The one-dimensional soft-Coulomb model of H₅⁺

Four electrons on a continuous line repel by w(r) = 1/√(r² + 2.25), in atomic units. Fixed nuclei of charges 1, 1, 1, 1 and 1 at x = −4, −2, 0, 1.5 and 4 attract each with v(x) = −1/√((x + 4)² + 2.25) − 1/√((x + 2)² + 2.25) − 1/√(x² + 2.25) − 1/√((x − 1.5)² + 2.25) − 1/√((x − 4)² + 2.25). E is the lowest singlet, and E′ the lowest triplet. Nuclear repulsion is not included.

Bounds, including those on v, orbital energies and Onsager's cost, are rounded outwards (lower ones down, upper ones up). Gaps and the percentage recovered come from the printed numbers.

Cutting the line at ±14 with Neumann conditions can only lower E, and v ≥ −0.373 outside. With one, two, three or four electrons out there, their repulsion dropped and the rest bounded as below, the energy is at least −4.293 − 0.373 = −4.666, −3.304 − 2 × 0.373 = −4.050, −1.870 − 3 × 0.373 = −2.989 or −4 × 0.373 = −1.492. So a lower bound for |x| < 14 holds on the whole line, up to −4.666.

At the nuclei, v(−4) = −2/3 − 1/√6.25 − 1/√18.25 − 1/√32.5 − 1/√66.25 = −1.599, v(−2) = −1/√6.25 − 2/3 − 1/√6.25 − 1/√14.5 − 1/√38.25 = −1.891, v(0) = −1/√18.25 − 1/√6.25 − 2/3 − 1/√4.5 − 1/√18.25 = −2.006, v(1.5) = −1/√32.5 − 1/√14.5 − 1/√4.5 − 2/3 − 1/√8.5 = −1.919 and v(4) = −1/√66.25 − 1/√38.25 − 1/√18.25 − 1/√8.5 − 2/3 = −1.528. Inside the cuts, orbitals 1 to 6 have energies of at least −1.870, −1.625, −1.392, −1.167, −0.940, −0.746. Dropping w gives E ≥ −2 × 1.870 − 2 × 1.625 = −6.990.

Onsager: w is positive definite, so the four electrons with countercharges 0.7, 0.9, 0.7, 0.8 and 0.7 at −4, −2, 0, 1.5 and 4 have energy ≥ 0, self-terms included. In place of their repulsion, v becomes −0.3/√((x + 4)² + 2.25) − 0.1/√((x + 2)² + 2.25) − 0.3/√(x² + 2.25) − 0.2/√((x − 1.5)² + 2.25) − 0.3/√((x − 4)² + 2.25), at a cost of ½(4 + 0.7² + 0.9² + 0.7² + 0.8² + 0.7²)w(0) + 0.56w(1.5) + 1.26w(2) + 0.56w(2.5) + 0.72w(3.5) + 0.98w(4) + 0.56w(5.5) + 0.63w(6) + 0.49w(8) ≤ 3.946. The new levels inside the cuts give E ≥ −2 × 0.408 − 2 × 0.301 − 3.946 = −5.364, recovering 80% of w's effect (about 2.03).

A preliminary trial state gives E ≤ −4.95. Bazley's inequality w ≥ P[P(w + c)⁻¹P]⁻¹P − c holds for any projection P and shift c > 0. If P keeps the orbital products with energy under the cutoff −4.95 + 6c, all others stay at or above −4.95, and a finite matrix gives the bound. Projected singly, the pairs in the orbitals (1,1,2,2), even or odd under exchange, would trade means for harmonic means:
pair | number | ⟨w⟩ | 1/⟨1/(w + 0.02)⟩ − 0.02
(1,1) even | 1 | 0.480 | 0.431
(1,2) odd | 3 | 0.391 − 0.082 ≈ 0.309 | 0.278
(1,2) even | 1 | 0.391 + 0.082 ≈ 0.473 | 0.422
(2,2) even | 1 | 0.380 | 0.297
First order is about −6.990 + 0.480 + 3 × 0.309 + 0.473 + 0.380 ≈ −4.730. The cutoff −4.83 keeps 172 singlets and gives −4.959. The best trial state's main configurations in the first eight orbitals have these uncertified weights.
orbitals | energy | in that matrix's lowest state | in the best trial state
(1,1,2,2) | −2 × 1.870 − 2 × 1.625 = −6.990 | 0.5807 | 0.5779
(1,1,2,4) | −2 × 1.870 − 1.625 − 1.167 = −6.532 | 0.2009 | 0.2014
(1,2,2,3) | −1.870 − 2 × 1.625 − 1.392 = −6.512 | 0.1298 | 0.1300
(1,1,3,3) | −2 × 1.870 − 2 × 1.392 = −6.524 | 0.0385 | 0.0387
(1,2,3,4) | −1.870 − 1.625 − 1.392 − 1.167 = −6.054 | 0.0097 | 0.0099
(1,1,2,6) | −2 × 1.870 − 1.625 − 0.746 = −6.111 | 0.0076 | 0.0076
(1,1,4,4) | −2 × 1.870 − 2 × 1.167 = −6.074 | 0.0069 | 0.0070
all others | – | 0.0259 | 0.0275

Rayleigh–Ritz with walls at ±14 gives upper bounds, and gaps are relative to w's effect, 2.03.
c | cutoff | Neumann states | lower | upper | gap | time
0.02 | −4.83 | 172 | −4.9585 | −4.9551 | 0.17% | 0.10 s
0.15 | −4.05 | 549 | −4.95645 | −4.95562 | 0.041% | 0.28 s
0.3 | −3.15 | 1570 | −4.95598 | −4.95572 | 0.013% | 1.6 s
With fewer states, Neumann cuts at ±6 give −5.008 inside but only −5.359 outside, and walls there give −4.904. Neumann cuts at ±9 give −4.957 inside and −4.905 outside, and walls there give −4.955. Altogether −4.95598 ≤ E ≤ −4.95572.

The same method encloses the other state.
state | bound without w (inside the cuts) | main orbitals and weight | lower | upper | minus E
lowest triplet | −6.757 | (1,1,2,3), 64% | −4.86534 | −4.86473 | [0.09038, 0.09125]

Moving the five nuclei gives:
spacings | nuclear repulsion | that plus E | E′ − E
1, 1, 0.5, 1.5 | 4.3599 | [−1.7108, −1.7096] | [0.2095, 0.2121]
1.5, 1.5, 1, 2 | 3.4434 | [−2.03306, −2.03231] | [0.14459, 0.14675]
2, 2, 1.5, 2.5 | 2.8051402 | [−2.15084, −2.15057] | [0.09038, 0.09125]
2.5, 2.5, 2, 3 | 2.3474 | [−2.17988, −2.17896] | [0.05227, 0.05529]
3.5, 3.5, 3, 4 | 1.7509 | [−2.13910, −2.13834] | [0.01666, 0.01882]
So along this path the total has a local minimum between (2, 2, 1.5, 2.5) and (3.5, 3.5, 3, 4).